The mixture A₆B in a one-dimensional trap, with contact forces

Six bosons A of mass 4 and one particle B of mass 1 move in ℝ, each with p²/2m + ½mx² (ħ = ω = 1). A pair at distance r has V = 0.25δ(r) for AA and V = 0.25δ(r) for AB. E is the ground-state energy.

Bounds, including those on the pairs' levels, are rounded outwards (lower ones down, upper ones up); a tiny safety margin can shift even round values. The gap and its percentage come from the printed numbers.

The total mass is 24 + 1 = 25. Post's identity makes H − 1/2 a sum of pair terms ½wp² + ½kr² + V, with k = mm′/25 and w = (m + m′)²/(25mm′). For gδ(r) the lowest level is η√(wk), where 2Γ(¾ − η/2)/Γ(¼ − η/2) = −γ and γ = g/(w³k)^¼.
pair | number | k | w | √(wk) | γ | η | level ≥
AA | 15 | 16/25 | 4/25 | 0.3200 | 1.10485 | 0.9193 | 0.2941
AB | 6 | 4/25 | 1/4 | 0.2000 | 1.11803 | 0.9226 | 0.1845
So E ≥ 0.5 + 15 × 0.2941 + 6 × 0.1845 = 6.0185.

The internal kinetic energy of A₆ can be reshared, since any normalized mix of pᵢ − P/N, pⱼ − P′/N′ and two species' relative momentum is conjugate to r, with P and P′ their total momenta. A share s from N bosons of total mass M gives like pairs w = 4s/M, and n unlike pairs √w = Σ√(s(N − 1)²/Mn) + √((M + M′)²/25MM′n). A gives 0.96 (was 24/25) to AA and 0.04 (was 1/25) to AB (5 ms to optimize).
pair | w, rounded down | √(wk) | γ | η | level ≥
AA | 0.96 × 1/6 ≥ 0.16000 | 0.3200 | 1.10485 | 0.9193 | 0.2941
AB | [√(0.04 × 25/144) + √(25/144)]² ≥ 0.24999 | 0.2000 | 1.1181 | 0.9226 | 0.1845
Now E ≥ 0.5 + 15 × 0.2941 + 6 × 0.1845 = 6.0185.

From above take exp(−½Σar²), with a = 0.4 for AA and 0.099 for AB. A pair has ⟨r²⟩ = (1/2)R and ⟨δ⟩ = 1/√(πR), where R is its resistance in a network of conductances a. Modes within A have stiffness 6 × 0.4 + 1 × 0.099 = 2.499. Energies are rounded up.
pair | R | (1/4)a(1/m + 1/m′) | (1/4)kR | ⟨V⟩ | all such pairs
AA | 2/2.499 ≈ 0.8003 | 0.0500 | 0.1281 | 0.1577 | 5.0370
AB | (5/6)/2.499 + 1/0.5940 ≈ 2.017 | 0.0310 | 0.0807 | 0.0994 | 1.2666
With the centre of mass, E ≤ 6.8036.

So 6.0185 ≤ E ≤ 6.8036. The gap 0.7851 is 27% of the trial state's Σ|⟨V⟩| = 2.96, and resharing gained nothing. Gaussians of the unrounded widths overshoot the reshared levels by totals of 0.6252 for AA and 0.1595 for AB, leaving 0.0004 for the trial state's extra kinetic energy and rounding.

Changing only AB gives:
V for AB | A's share to AB | Post | reshared | upper
−0.25δ(r) | 0.18 | 4.327 | 4.449 | 5.344
0.125δ(r) | 0.031 | 5.818 | 5.819 | 6.491
0.5δ(r) | 0.068 | 6.248 | 6.254 | 7.355